Bounds without integrals for a soft Coulomb potential in five dimensions

A particle in five dimensions has H = −∇² + V with V = −10/√(1 + r²) (ħ²/2m = 1). E₀ is its lowest energy with angular momentum ℓ = 2. Enclose E₀ between the extremes of local energies.

Writing ψ = r²Yf(r), with Y a spherical harmonic, makes f a radial function in 9 dimensions, with ∇²f = f″ + 8f′/r and weight r⁸. Put y = 1/√(1 + r²) ∈ (0, 1], so that y′ = −ry³, r² = 1/y² − 1 and V = −10y.

The positive function φ = exp(−∫W dr) has the local energy U = Hφ/φ = V + div W − W², where div W = W′ + 8W/r. Barta's inequality gives E₀ ≥ inf U. If φ has finite energy, its energy is an average of U, so E₀ ≤ sup U too.

With W = ary, U = −a² + (8a − 10)y + a²y² + ay³, and inf U is largest near a = 1.14. For W = 9ry/8,
  div W = 9y + 9y³/8 and W² = 81/64 − 81y²/64
  U = −81/64 − y + 81y²/64 + 9y³/8
  U + 711/500 = 1251/8000 − y + 81y²/64 + 9y³/8 = (y − 3/10)²(71/168 + 9y/8) + (10201/6720)(y − 141/505)² ≥ 0
so E₀ ≥ −711/500 = −1.422.

The same form can make sup U small instead. For W = ry,
  div W = 8y + y³ and W² = 1 − y²
  U = −1 − 2y + y² + y³
  −1 − U = 2y − y² − y³ = y(1 − y)(2 + y) ≥ 0
so E₀ ≤ −1. Here W → 1 as r → ∞, so φ decays.

So −1.422 ≤ E₀ ≤ −1.000, a gap of 30% of the binding energy. Numerically (uncertified) E₀ ≈ −1.4053. On the same scale the lower bound misses it by 1.2%, and the upper by 29%.